The curvature of the energy in N for the spin-1/2 XXZ model on a strip of three triangles

The bonds ⟨ij⟩ are 1–2, 1–3, 2–3, 2–4, 3–4, 3–5, 4–5. H = Σ J [Δ SᵢᶻSⱼᶻ − SᵢˣSⱼˣ − SᵢʸSⱼʸ], in the sector whose total Sᶻ is N below its maximum. With E(N) the lowest eigenvalue, is G = E(N + 1) + E(N − 1) − 2E(N) positive?
  (a) N = 2; J = 4; Δ = 2
  (b) N = 2; J = 4; Δ = 4

Bounds are rounded outwards (lower ones down, upper ones up). Percentages come from the rounded numbers as printed.

(a) Take N = 1. No off-diagonal element is positive, so by Perron–Frobenius some ground state is nonnegative and has every symmetry. Up to the site permutation (1 5)(2 4), the amplitudes (with their weights) are ψ₁ on ↓↑↑↑↑ (2), ψ₂ on ↑↓↑↑↑ (2), ψ₃ on ↑↑↓↑↑ (1). The weight w counts the configurations that share an amplitude. H is symmetric for the squared norm Σ wψ², and ⟨H⟩ = Σ wψ(Hψ)/Σ wψ². On the amplitudes, H acts as
  (Hψ)₁ = 6ψ₁ − 2ψ₂ − 2ψ₃
  (Hψ)₂ = −2ψ₁ − 2ψ₃
  (Hψ)₃ = −4ψ₁ − 4ψ₂ − 2ψ₃
For any positive ψ, the lowest level is a weighted average of the entry-by-entry ratios Hψ/ψ, as the overlap of ψ with that nonnegative ground state shows. So the least ratio is a lower bound (Barta), while ⟨H⟩ is an upper bound. ψ = (6, 11, 22) gives Hψ = (−30, −56, −112), with ratios of about −5, −5.09, −5.09. The least gives E(1) ≥ −56/11 ≥ −5.0910, and ⟨H⟩ = (−360 − 1232 − 2464)/(72 + 242 + 484) = −676/133 ≤ −5.0827.

Take N = 2. The amplitudes (with their weights) are ψ₁ on ↓↓↑↑↑ (2), ψ₂ on ↓↑↓↑↑ (2), ψ₃ on ↓↑↑↓↑ (2), ψ₄ on ↓↑↑↑↓ (1), ψ₅ on ↑↓↓↑↑ (2), ψ₆ on ↑↓↑↓↑ (1). Now
  (Hψ)₁ = 2ψ₁ − 2ψ₂ − 2ψ₃ − 2ψ₅
  (Hψ)₂ = −2ψ₁ − 2ψ₂ − 2ψ₃ − 2ψ₄ − 2ψ₅
  (Hψ)₃ = −2ψ₁ − 2ψ₂ − 6ψ₃ − 2ψ₄ − 2ψ₅ − 2ψ₆
  (Hψ)₄ = −4ψ₂ − 4ψ₃ − 2ψ₄
  (Hψ)₅ = −2ψ₁ − 2ψ₂ − 2ψ₃ − 8ψ₅ − 2ψ₆
  (Hψ)₆ = −4ψ₃ − 4ψ₅ − 2ψ₆
ψ = (12, 19, 33, 20, 37, 26) gives Hψ = (−154, −242, −426, −248, −476, −332), with ratios of about −12.83, −12.74, −12.91, −12.4, −12.86, −12.77. The least gives E(2) ≥ −142/11 ≥ −12.9091, and ⟨H⟩ = (−3696 − 9196 − 28116 − 4960 − 35224 − 8632)/(288 + 722 + 2178 + 400 + 2738 + 676) ≤ −12.8283.

Take N = 3. The amplitudes (with their weights) are ψ₁ on ↓↓↓↑↑ (2), ψ₂ on ↓↓↑↓↑ (2), ψ₃ on ↓↓↑↑↓ (2), ψ₄ on ↓↑↓↓↑ (2), ψ₅ on ↓↑↓↑↓ (1), ψ₆ on ↑↓↓↓↑ (1). Now
  (Hψ)₁ = 2ψ₁ − 2ψ₂ − 2ψ₃ − 2ψ₄
  (Hψ)₂ = −2ψ₁ − 2ψ₂ − 2ψ₃ − 2ψ₄ − 2ψ₆
  (Hψ)₃ = −2ψ₁ − 2ψ₂ − 8ψ₃ − 2ψ₄ − 2ψ₅
  (Hψ)₄ = −2ψ₁ − 2ψ₂ − 2ψ₃ − 6ψ₄ − 2ψ₅ − 2ψ₆
  (Hψ)₅ = −4ψ₃ − 4ψ₄ − 2ψ₅
  (Hψ)₆ = −4ψ₂ − 4ψ₄ − 2ψ₆
ψ = (12, 19, 37, 33, 26, 20) gives Hψ = (−154, −242, −476, −426, −332, −248), with ratios of about −12.83, −12.74, −12.86, −12.91, −12.77, −12.4. The least gives E(3) ≥ −142/11 ≥ −12.9091, and ⟨H⟩ = (−3696 − 9196 − 35224 − 28116 − 8632 − 4960)/(288 + 722 + 2738 + 2178 + 676 + 400) ≤ −12.8283.

Hence G ≥ −12.9091 − 5.091 − 2·(−12.8283) = 7.6565 and G ≤ −12.8283 − 5.0827 − 2·(−12.9091) = 7.9072, a range of 3.2% of the uncertified numerical value 7.747. So G > 0, and at any chemical potential μ strictly between −7.7373 and −0.0808, E − μN is lower at N = 2 than at 1 or 3.

(b) Take N = 1. Up to the site permutation (1 5)(2 4), the amplitudes (with their weights) are ψ₁ on ↓↑↑↑↑ (2), ψ₂ on ↑↓↑↑↑ (2), ψ₃ on ↑↑↓↑↑ (1). Now
  (Hψ)₁ = 12ψ₁ − 2ψ₂ − 2ψ₃
  (Hψ)₂ = −2ψ₁ + 2ψ₂ − 2ψ₃
  (Hψ)₃ = −4ψ₁ − 4ψ₂ − 4ψ₃
ψ = (4, 8, 27) gives Hψ = (−22, −46, −156), with ratios of about −5.5, −5.75, −5.78. The least gives E(1) ≥ −52/9 ≥ −5.7778, and ⟨H⟩ = (−176 − 736 − 4212)/(32 + 128 + 729) = −732/127 ≤ −5.7637.

Take N = 2. The amplitudes (with their weights) are ψ₁ on ↓↓↑↑↑ (2), ψ₂ on ↓↑↓↑↑ (2), ψ₃ on ↓↑↑↓↑ (2), ψ₄ on ↓↑↑↑↓ (1), ψ₅ on ↑↓↓↑↑ (2), ψ₆ on ↑↓↑↓↑ (1). Now
  (Hψ)₁ = 4ψ₁ − 2ψ₂ − 2ψ₃ − 2ψ₅
  (Hψ)₂ = −2ψ₁ − 4ψ₂ − 2ψ₃ − 2ψ₄ − 2ψ₅
  (Hψ)₃ = −2ψ₁ − 2ψ₂ − 12ψ₃ − 2ψ₄ − 2ψ₅ − 2ψ₆
  (Hψ)₄ = −4ψ₂ − 4ψ₃ − 4ψ₄
  (Hψ)₅ = −2ψ₁ − 2ψ₂ − 2ψ₃ − 14ψ₅ − 2ψ₆
  (Hψ)₆ = −4ψ₃ − 4ψ₅ − 4ψ₆
ψ = (7, 12, 29, 12, 35, 19) gives Hψ = (−124, −214, −518, −212, −624, −332), with ratios of about −17.71, −17.83, −17.86, −17.67, −17.83, −17.47. The least gives E(2) ≥ −518/29 ≥ −17.8621, and ⟨H⟩ = (−1736 − 5136 − 30044 − 2544 − 43680 − 6308)/(98 + 288 + 1682 + 144 + 2450 + 361) ≤ −17.8076.

Take N = 3. The amplitudes (with their weights) are ψ₁ on ↓↓↓↑↑ (2), ψ₂ on ↓↓↑↓↑ (2), ψ₃ on ↓↓↑↑↓ (2), ψ₄ on ↓↑↓↓↑ (2), ψ₅ on ↓↑↓↑↓ (1), ψ₆ on ↑↓↓↓↑ (1). Now
  (Hψ)₁ = 4ψ₁ − 2ψ₂ − 2ψ₃ − 2ψ₄
  (Hψ)₂ = −2ψ₁ − 4ψ₂ − 2ψ₃ − 2ψ₄ − 2ψ₆
  (Hψ)₃ = −2ψ₁ − 2ψ₂ − 14ψ₃ − 2ψ₄ − 2ψ₅
  (Hψ)₄ = −2ψ₁ − 2ψ₂ − 2ψ₃ − 12ψ₄ − 2ψ₅ − 2ψ₆
  (Hψ)₅ = −4ψ₃ − 4ψ₄ − 4ψ₅
  (Hψ)₆ = −4ψ₂ − 4ψ₄ − 4ψ₆
ψ = (7, 12, 35, 29, 19, 12) gives Hψ = (−124, −214, −624, −518, −332, −212), with ratios of about −17.71, −17.83, −17.83, −17.86, −17.47, −17.67. The least gives E(3) ≥ −518/29 ≥ −17.8621, and ⟨H⟩ = (−1736 − 5136 − 43680 − 30044 − 6308 − 2544)/(98 + 288 + 2450 + 1682 + 361 + 144) ≤ −17.8076.

Hence G ≥ −17.8621 − 5.7778 − 2·(−17.8076) = 11.9753 and G ≤ −17.8076 − 5.7637 − 2·(−17.8621) = 12.1529, a range of 1.5% of the numerical value 12.044. So G > 0, and at any chemical potential μ strictly between −12.0298 and −0.0545, E − μN is lower at N = 2 than at 1 or 3.